Forces and potentials from energy bounds for ¹A₁ and ³A₁ in LiH₆⁷⁺ (centred hexagon, R = 1.5 bohr)

Two electrons move in the continuum around fixed nuclei: Li, H(2), H(3), H(4), H(5) and H(6) go round a regular hexagon, at a distance R from H(1) at its centre, where R = 1.5. In atomic units Ĥ = h₁ + h₂ + 1/r₁₂, with h = −∇²/2 − 1/r_H(1) − 3/r_Li − 1/r_H(2) − 1/r_H(3) − 1/r_H(4) − 1/r_H(5) − 1/r_H(6). Energies omit the nuclear repulsion, 9·1/1.5 + 3·3/1.5 + 4·1/2.598 + 2·3/2.598 + 2·1/3 + 3/3 ≈ 17.516. The point group is C2v, with H(1) at (0, 0, −0.33), Li at (0, 0, 1.17), H(2) at (0, 1.30, 0.42), H(3) at (0, 1.30, −1.08) and H(4) at (0, 0, −1.83) and the others placed by symmetry. In each of the sectors ¹A₁ (totally symmetric) and ³A₁, the levels are E₀ ≤ E₁ ≤ …, with each multiplet counted once. What does an enclosure of E₀ prove about the exact state?

Bounds are rounded outwards (lower ones and ρ down, upper ones up), and the factor 2λ + 2c − s is rounded up. Relative widths come from the printed numbers.

Certified lower bounds on the levels of h include −7.658 (1a₁), −5.422 (2a₁), −4.169 (3a₁) and −3.784 (4a₁). Their sums bound the levels of Ĥ, as the repulsion is positive. Bazley's projection, 1/r₁₂ ≥ (Q r₁₂ Q)⁻¹ with Q spanned by the pairs of 26 orbitals, restores part of it:

sector | some low configurations without repulsion | Bazley's E₀ ≥ | Bazley's E₁ ≥
¹A₁ | (1a₁)² −15.316, 1a₁ 2a₁ −13.080, 1a₁ 3a₁ −11.827 | −13.808 | −12.351
³A₁ | 1a₁ 2a₁ −13.080, 1a₁ 3a₁ −11.827, 1a₁ 4a₁ −11.442 | −12.468 | −11.304

A normalized ψ of K correlated Gaussians has λ = ⟨Ĥ⟩ and r = (Ĥ − λ)ψ. Even with half its kinetic energy, h is certified to stay above −15.1. So with T the electrons' kinetic energy and any s > 0, Ĥ + c ≥ (T + s)/2 for c = 30.2 + s/2. Given ρ ≤ E₁ and μ ≥ ⟨r|(Ĥ + c)⁻¹|r⟩, the weighted Temple inequality bounds λ − E₀ by ε = μ(ρ + c)/(ρ − λ). Where Bazley's bound on E₀ is closer, ε is the distance to that. The part χ of ψ orthogonal to the exact state lies above ρ and has ⟨χ|Ĥ − E₀|χ⟩ ≤ ε, so ‖χ‖² ≤ b = ε/(ρ − λ) and ⟨χ|T|χ⟩ ≤ τ = 2ε + (2λ + 2c − s)b. By hydrogen's inequality ⟨χ|1/r|χ⟩ ≤ ‖χ‖‖∇χ‖, its 1/r₁₂ is at most √(bτ), and its Σ1/r over both electrons twice that. For an operator A ≥ 0, √⟨A⟩ obeys the triangle inequality, so the exact mean lies between the two values (√⟨ψ|A|ψ⟩ ± √⟨χ|A|χ⟩)², once the larger is divided by 1 − b. Each step is rounded outwards, with μ covering the rounding of λ, and each ± has one more unit in its last digit for the rounding of the root before it.

¹A₁ has ρ = −12.351, s = 10 and c = 35.2. Some smaller bases give:

K | λ | μ | ε | b | τ | √(T in ψ) ± √τ | exact T
32 | −13.6685 | 0.00237 | 0.0412 | 0.0313 | 1.12 | 2.61 ± 1.07 | [2, 14]
64 | −13.66953 | 0.000349 | 0.00605 | 0.00459 | 0.164 | 2.612 ± 0.406 | [4.8, 9.2]
128 | −13.669675 | 3.94×10⁻⁵ | 0.000683 | 0.000518 | 0.0185 | 2.612 ± 0.138 | [6.1, 7.6]

At K = 256 (110 s), λ = −13.6696896 and μ = 4.80×10⁻⁶. Rounding up, ε = 0.0000832, b = 0.0000832/1.3186896 = 6.31×10⁻⁵, τ = 2·0.0000832 + 33.07·6.31×10⁻⁵ = 0.00226 and √(bτ) = 0.000378.

A | mean in ψ | its root ± √(bound in χ) | exact mean | relative width
T | 6.82152 | 2.6118 ± 0.0477 | [6.57, 7.08] | 7.5%
1/r₁₂ | 1.45344 | 1.2056 ± 0.0196 | [1.406, 1.502] | 6.6%
Σ1/r_H(1) | 1.51816 | 1.2321 ± 0.0276 | [1.45, 1.59] | 9.2%
Σ1/r_Li | 5.09064 | 2.2562 ± 0.0276 | [4.96, 5.22] | 5.1%
Σ1/r_H(2) | 1.39832 | 1.1825 ± 0.0276 | [1.33, 1.47] | 10%
Σ1/r_H(3) | 0.82209 | 0.9067 ± 0.0276 | [0.77, 0.88] | 13%
Σ1/r_H(4) | 0.71377 | 0.8448 ± 0.0276 | [0.667, 0.762] | 13%

³A₁ has ρ = −11.304, s = 10 and c = 35.2. Some smaller bases give:

K | λ | μ | ε | b | τ | √(T in ψ) ± √τ | exact T
32 | −12.453 | 0.00585 | 0.015 | 0.0131 | 0.496 | 2.420 ± 0.706 | [2.9, 10.0]
64 | −12.4559 | 0.000970 | 0.0121 | 0.0106 | 0.401 | 2.420 ± 0.635 | [3.1, 9.5]
128 | −12.45637 | 0.000151 | 0.00314 | 0.00273 | 0.104 | 2.420 ± 0.324 | [4.3, 7.6]

At K = 256 (81 s), λ = −12.456426 and μ = 2.00×10⁻⁵. Rounding up, ε = 0.000415, b = 0.000415/1.152426 = 0.000361, τ = 2·0.000415 + 35.49·0.000361 = 0.0137 and √(bτ) = 0.00223.

A | mean in ψ | its root ± √(bound in χ) | exact mean | relative width
T | 5.8562 | 2.420 ± 0.119 | [5.2, 6.5] | 22%
1/r₁₂ | 0.59039 | 0.7684 ± 0.0474 | [0.51, 0.67] | 27%
Σ1/r_H(1) | 2.03817 | 1.4276 ± 0.0669 | [1.85, 2.24] | 19%
Σ1/r_Li | 3.64378 | 1.9089 ± 0.0669 | [3.39, 3.91] | 14%
Σ1/r_H(2) | 1.33866 | 1.1570 ± 0.0669 | [1.18, 1.50] | 24%
Σ1/r_H(3) | 1.10088 | 1.0492 ± 0.0669 | [0.96, 1.25] | 26%
Σ1/r_H(4) | 1.05440 | 1.0268 ± 0.0669 | [0.92, 1.20] | 27%

The total energy E is E₀ ∈ [λ − ε, λ] plus the centres' own [17.5156, 17.5157]. The virial theorem gives the force on a uniform stretch, −R dE/dR = E + ⟨T⟩:

state | E | E + ⟨T⟩ | dE/dR | the frame tends to
¹A₁ | [3.8458, 3.8461] | [10.4158, 10.9261] | [−7.29, −6.94] | expand
³A₁ | [5.0587, 5.0593] | [10.2587, 11.5593] | [−7.71, −6.83] | expand

The exact means are ordered (with overlapping ones in braces) as follows.
T: ³A₁ < ¹A₁
1/r₁₂: ³A₁ < ¹A₁
Σ1/r_H(1): ¹A₁ < ³A₁
Σ1/r_Li: ³A₁ < ¹A₁
Σ1/r_H(2): {³A₁, ¹A₁}
Σ1/r_H(3): ¹A₁ < ³A₁
Σ1/r_H(4): ¹A₁ < ³A₁